Random pinning in a harmonic simple orthorhombic lattice: the zero-point energy

Atoms of mass 1 on the infinite simple orthorhombic lattice have one displacement x each. A site has 2 a-axis bonds, 2 b-axis bonds and 2 c-axis bonds. A bond costs ½K(x_i − x_j)², with K = 2 (a-axis), 1 (b-axis) and 6 (c-axis), and each site has a tether x². Independently, with probability 1/2, each tether has its stiffness multiplied by 4.
Bound the quantum ground-state energy per atom, e, with ħ = 1.

Bounds and ranges, including those in percent, are rounded outwards (lower ends down, upper ends up). Gaps and other percentages come from the printed bounds.

Let ξ = 1 or 4 be the factor on a tether's stiffness, so that ξ_k = ⟨ξᵏ⟩ = 5/2, 17/2, 65/2, 257/2. With D the force-constant matrix in mass-weighted coordinates, e = ½ tr √D per atom. This is 2.169358 to 2.169359 if every ξ = 1, and 2.507674 to 2.507675 if every ξ = 4. It is jointly concave in the ξ's and, as a trace norm, jointly convex in their square roots. By Jensen's inequality, the uniform crystal with ξ = 5/2 gives e ≤ 2.3463, and that with ξ = 9/4 = ⟨√ξ⟩² gives e ≥ 2.3180. Raising one ξ lowers D^(−1/2), and with it the slope of e in any other, so e is also concave in the probability. Two pure domains thus give e ≥ 1/2 × 2.169358 + 1/2 × 2.507674 ≥ 2.3385.

At most μ₀ = 1 mode per atom can have ω > 0. The moments μ_k = tr Dᵏ per atom are sums over closed walks on the atoms. Staying has the weight (18 + 2ξ)/m, and stepping along a bond −K/m. Using one tether j times brings a factor ξ_j:
μ₁ = 18 + 2ξ₁ = 23
μ₂ = 406 + 72ξ₁ + 4ξ₂ = 620
μ₃ = 10260 + 2436ξ₁ + 216ξ₂ + 8ξ₃ = 18446
μ₄ = 276678 + 82080ξ₁ + 9088ξ₂ + 656ξ₁² + 576ξ₃ + 16ξ₄ = 584002

Now 2e sums ω over the modes, and μ_k sums ω²ᵏ. By Hölder's inequality, e ≤ ½√(μ₀μ₁) ≤ 2.3980 and e ≥ ½√(μ₁³/μ₂) ≥ 2.2149. Polynomials that are nonnegative for ω ≥ 0 and have no odd power beyond ω, summed over the modes, do better:
(ω − 4)²(ω − 6)²(ω² + 20ω + 124) = ω⁶ − 128ω⁴ + 9328ω² − 48000ω + 71424 ≥ 0, so 96000e ≤ 71424μ₀ + 9328μ₁ − 128μ₂ + μ₃, or e ≤ 2.3444.
ω(ω − 4)²(ω − 6)²(31ω³ + 620ω² + 4444ω + 12000) = 31ω⁸ − 3368ω⁶ + 137968ω⁴ − 3200256ω² + 6912000ω ≥ 0, so 13824000e ≥ 3200256μ₁ − 137968μ₂ + 3368μ₃ − 31μ₄, or e ≥ 2.3211.

Such polynomials with n double roots need the moments up to μ_2n, and the best roots are Gauss nodes. The moments are exact, from an expansion in the fluctuations of ξ with the listed number of terms.
n | μ_2n/μ_(2n−1) | terms | e ≥ | e ≤ | gap/upper bound | seconds from n − 1 to n
2 | 31.7 | 38 | 2.3223 | 2.3434 | 0.90% | 0.003
3 | 34.0 | 154 | 2.3363 | 2.3402 | 0.17% | 0.005
4 | 35.4 | 596 | 2.33893 | 2.33975 | 0.035% | 0.01
5 | 36.3 | 2260 | 2.339494 | 2.339681 | 0.0080% | 0.03
6 | 37.0 | 8445 | 2.339624 | 2.339670 | 0.0020% | 0.09
8 | 38.0 | 114658 | 2.339664 | 2.339667 | 0.00013% | 0.9
In all, 2.339664 ≤ e ≤ 2.339667.

The random mixture lies 0.049% to 0.050% above two pure domains. At other probabilities, with n = 9:
probability | μ₁ | μ₂ | e ≥ | e ≤ | excess over domains
0.1 | 20.6 | 509.6 | 2.203626 | 2.203632 | 0.019% to 0.021%
0.25 | 21.5 | 551 | 2.254831 | 2.254835 | 0.039% to 0.040%
0.75 | 24.5 | 689 | 2.423929 | 2.423930 | 0.034% to 0.035%
0.9 | 25.4 | 730.4 | 2.474235 | 2.474236 | 0.015% to 0.016%